Anticommutation bounds for the Γ model on a 14-site fragment of the honeycomb lattice

With Pauli matrices X, Y, Z on 14 sites, H is the sum of
−YᵢZⱼ − ZᵢYⱼ on i–j = 1–2, 5–8, 6–9, 7–10, 13–14
−XᵢZⱼ − ZᵢXⱼ on i–j = 4–5, 6–7, 8–9, 10–14
−XᵢYⱼ − YᵢXⱼ on i–j = 1–5, 2–6, 3–7, 8–12, 9–13, 10–11
Bound its lowest eigenvalue E₀.

Bounds, including those on the stars' eigenvalues, are rounded outwards (lower ones down, upper ones up). Percentages come from the printed bounds.

The 30 terms alone give E₀ ≥ −30×1 = −30. If strings P anticommute in pairs, (Σ cP)² = Σ c². Split H into such groups, and add up their minima:
  −Y₁Z₂ − Y₂X₆ ≥ −√2
  −Z₁Y₂ − Y₁X₅ ≥ −√2
  −Y₅Z₈ − X₈Z₉ − Y₈X₁₂ ≥ −√3
  −Z₅Y₈ − Z₄X₅ − X₁Y₅ ≥ −√3
  −Y₆Z₉ − Z₈X₉ − Y₉X₁₃ ≥ −√3
  −Z₆Y₉ − X₆Z₇ − X₂Y₆ ≥ −√3
  −Y₇Z₁₀ − X₁₀Z₁₄ − Y₁₀X₁₁ ≥ −√3
  −Z₇Y₁₀ − Z₁₀X₁₄ − X₁₀Y₁₁ ≥ −√3
  −Z₁₃Y₁₄ − X₉Y₁₃ ≥ −√2
  −Z₆X₇ − X₃Y₇ ≥ −√2
  the 4 terms left, one by one, ≥ −4
So E₀ ≥ −4×√2 − 6×√3 − 4×1 ≥ −20.050.

Halving some terms between two groups does better:
  −Y₁Z₂ − 0.5Y₂X₆ ≥ −√1.25
  −Z₁Y₂ − 0.5X₂Y₆ ≥ −√1.25
  −0.5Y₅Z₈ − X₄Z₅ − Y₁X₅ ≥ −1.5
  −0.5Y₅Z₈ − 0.5X₈Z₉ − Y₈X₁₂ ≥ −√1.5
  −0.5Z₅Y₈ − Z₄X₅ − X₁Y₅ ≥ −1.5
  −0.5Z₅Y₈ − 0.5Z₈X₉ − X₈Y₁₂ ≥ −√1.5
  −0.5Y₆Z₉ − 0.5Z₆X₇ − 0.5Y₂X₆ ≥ −√0.75
  −0.5Y₆Z₉ − 0.5Z₈X₉ − 0.5Y₉X₁₃ ≥ −√0.75
  −0.5Z₆Y₉ − 0.5X₆Z₇ − 0.5X₂Y₆ ≥ −√0.75
  −0.5Z₆Y₉ − 0.5X₈Z₉ − 0.5X₉Y₁₃ ≥ −√0.75
  −0.5Y₇Z₁₀ − 0.5X₆Z₇ − Y₃X₇ ≥ −√1.5
  −0.5Y₇Z₁₀ − X₁₀Z₁₄ − Y₁₀X₁₁ ≥ −1.5
  −0.5Z₇Y₁₀ − 0.5Z₆X₇ − X₃Y₇ ≥ −√1.5
  −0.5Z₇Y₁₀ − Z₁₀X₁₄ − X₁₀Y₁₁ ≥ −1.5
  −Y₁₃Z₁₄ − 0.5Y₉X₁₃ ≥ −√1.25
  −Z₁₃Y₁₄ − 0.5X₉Y₁₃ ≥ −√1.25
So E₀ ≥ −4×√1.25 − 4×1.5 − 4×√1.5 − 4×√0.75 ≥ −18.836.

Or split H into stars, each with half of each of one site's bonds. Their lowest eigenvalues are at least −1.367 for {1,2,13,14}, −1 for {3,4,11,12} and −1.708 for {5…10}, so E₀ ≥ −19.716.

From above, take a stabilizer state with Y₁Z₂ = Z₁Y₂ = Y₆Z₉ = Z₆Y₉ = Y₁₃Z₁₄ = Z₁₃Y₁₄ = X₄Z₅ = Z₄X₅ = X₃Y₇ = Y₃X₇ = X₈Y₁₂ = Y₈X₁₂ = X₁₀Y₁₁ = Y₁₀X₁₁ = +1. The other 16 terms average 0, as each anticommutes with one of these (Y₅Z₈ with X₄Z₅, Z₅Y₈ with Z₄X₅, Y₇Z₁₀ with Y₃X₇, Z₇Y₁₀ with X₃Y₇, X₆Z₇ with Y₆Z₉, Z₆X₇ with Y₆Z₉, X₈Z₉ with Z₆Y₉, Z₈X₉ with Y₆Z₉, …). So E₀ ≤ −14×1 = −14.

A Lanczos vector on 16,384 states certifies E₀ ≤ −16.90850. Relative to that upper bound, the groups are 11% off, the stars 17% and the stabilizer state 17%. A moment bound minimizes ⟨H⟩ requiring only ⟨O†O⟩ ≥ 0, for O in the span of 1 and:
  the 42 single Paulis (819 moments after symmetry, 0.1 s): no gain over −30
  the 30 terms, knowing only which anticommute (Lovász): E₀ ≥ −18.702, 11% off
  the terms, with their true products (399 moments): E₀ ≥ −18.702, 11% off

Uncertified means of each type of term:
term | Lovász | last relaxation | a ground state
YZ | 0.603 | 0.603 | 0.566
ZY | 0.603 | 0.603 | 0.557
XZ | 0.571 | 0.571 | 0.503
ZX | 0.571 | 0.571 | 0.468
XY | 0.675 | 0.675 | 0.609
YX | 0.675 | 0.675 | 0.626